Bound states of a waveguide dead end with one lead

· · · · A B ·
· C D E F G ·
H I · · J K L
· M · · N · ↓

The lettered columns are 4, 5, 4, 3, 5, 4 and 4 wide, and the rows, from the top, 5, 3, 4 and 4 high. The arrow continues its row or column to infinity. With hard walls, bound the eigenvalues λₙ of −∇² below the continuum.

Bounds are rounded outwards (lower ones down, upper ones up). Gaps and binding energies come from the printed numbers.

The lead is 4 wide, so the continuum's edge is π²/16 = 0.6168503. Cutting off the lead and separating these pieces, with Neumann conditions on all sides that aren't entirely wall, can only lower any level that lies below the edge:

piece | size | hard on | levels/π²
ABFG | 9×8 | right, top | (1/18)² + (1/16)² = 145/20736; (1/6)² + (1/16)² = 73/2304; (1/18)² + (3/16)² = 793/20736; too high: (1/6)² + (3/16)² = 145/2304
C | 5×3 | left, top | (1/10)² + (1/6)² = 17/450; too high: (3/10)² + (1/6)² = 53/450
DE | 7×3 | bottom, top | too high: 0 + (1/3)² = 1/9
H | 4×4 | left, bottom, top | too high: (1/8)² + (1/4)² = 5/64
I | 5×4 | right | (1/10)² + 0 = 1/100; too high: (1/10)² + (1/4)² = 29/400
JKL | 13×4 | left, right | (1/13)² + 0 = 1/169; (2/13)² + 0 = 4/169; (3/13)² + 0 = 9/169; too high: (1/13)² + (1/4)² = 185/2704
M, N | 5×4 | left, right, bottom | (1/5)² + (1/8)² = 89/1600; too high: (2/5)² + (1/8)² = 281/1600

With ten values below 1/16, at most ten levels lie there. Hard walls around ABFGJK (9×12, with 25/1296, 13/324 and 73/1296) and CIM (5×11, with 146/3025) prove at least four.

Cut each lead off. A hard wall at the cut raises the levels. A Robin wall with the coefficient κ = √(t − ε), where t is that lead's threshold, can only lower any level that lies below the energy ε. With ε at the edge, finite elements (Lehmann–Goerisch from below, Ritz from above) bracket the count:

lead kept, in widths | Robin levels ≥ | hard levels ≤ | count | time
0 | 0.1733, 0.3515, 0.3840, 0.4594, 0.5606, 0.5716, 0.6791 | 0.1738, 0.3538, 0.3842, 0.4872, 0.5709, 0.6787 | 5 to 6 | 0.6 s
1/2 | 0.1735, 0.3528, 0.3840, 0.4752, 0.5702, 0.5820, 0.6793 | 0.1736, 0.3531, 0.3842, 0.4801, 0.5708, 0.6297 | 5 to 6 | 0.6 s
3/2 | 0.1735, 0.3529, 0.3840, 0.4775, 0.5705, 0.5908, 0.6792 | 0.1736, 0.3530, 0.3842, 0.4779, 0.5707, 0.6018, 0.6794 | 6 | 0.8 s

Putting ε at each level gives the lower bounds below, and trial tails that decay at the rate κ give the upper ones. Binding is the edge minus the upper bound.

n | κ | lower | upper | binding/edge | gap/binding
1 | 0.6657 | 0.173578 | 0.173580 | 71.9% | 0.00045%
2 | 0.5136 | 0.352976 | 0.352985 | 42.8% | 0.0034%
3 | 0.4823 | 0.384108 | 0.384117 | 37.7% | 0.0039%
4 | 0.3729 | 0.477719 | 0.477729 | 22.6% | 0.0072%
5 | 0.2149 | 0.570613 | 0.570619 | 7.49% | 0.013%
6 | 0.1477 | 0.595015 | 0.595028 | 3.54% | 0.060%

So exactly six levels lie below the edge. The maps give the trial probabilities in percent (uncertified), with the sign of ψ, or ± where both signs matter.

n = 1, with under 1% in the lead:
 ·  ·  ·  · 17 10  ·
 · <1 <1 <1 29 16  ·
<1 <1  ·  · 17 10 <1
 · <1  ·  ·  1  ·  ·

n = 2, with under 1% in the lead:
  ·   ·   ·   · −27 −18   ·
  ·  <1  <1  <1  ±4  ±3   ·
 <1  <1   ·   · +29 +13  +1
  ·  <1   ·   ·  +5   ·   ·

n = 3, with under 1% in the lead:
  ·   ·   ·   ·  <1  <1   ·
  · +12  <1  <1  <1  <1   ·
 +6 +68   ·   ·  <1  <1  <1
  · +14   ·   ·  <1   ·   ·

n = 4, with 2% in the lead:
  ·   ·   ·   ·  −6  +4   ·
  ·  <1  <1  −1 −15 +17   ·
 <1  <1   ·   · −15 +25 +10
  ·  <1   ·   ·  −5   ·   ·

n = 5, with under 1% in the lead:
  ·   ·   ·   ·  ±8 +20   ·
  ·  <1  <1  −1 −22  ±1   ·
 <1  <1   ·   · ±20  ±1  <1
  ·  <1   ·   · +27   ·   ·

n = 6, with 33% in the lead:
  ·   ·   ·   · +12  ±2   ·
  ·  <1  <1  <1  ±3  −8   ·
 <1  <1   ·   ·  ±1  ±6 +33
  ·  <1   ·   ·  +2   ·   ·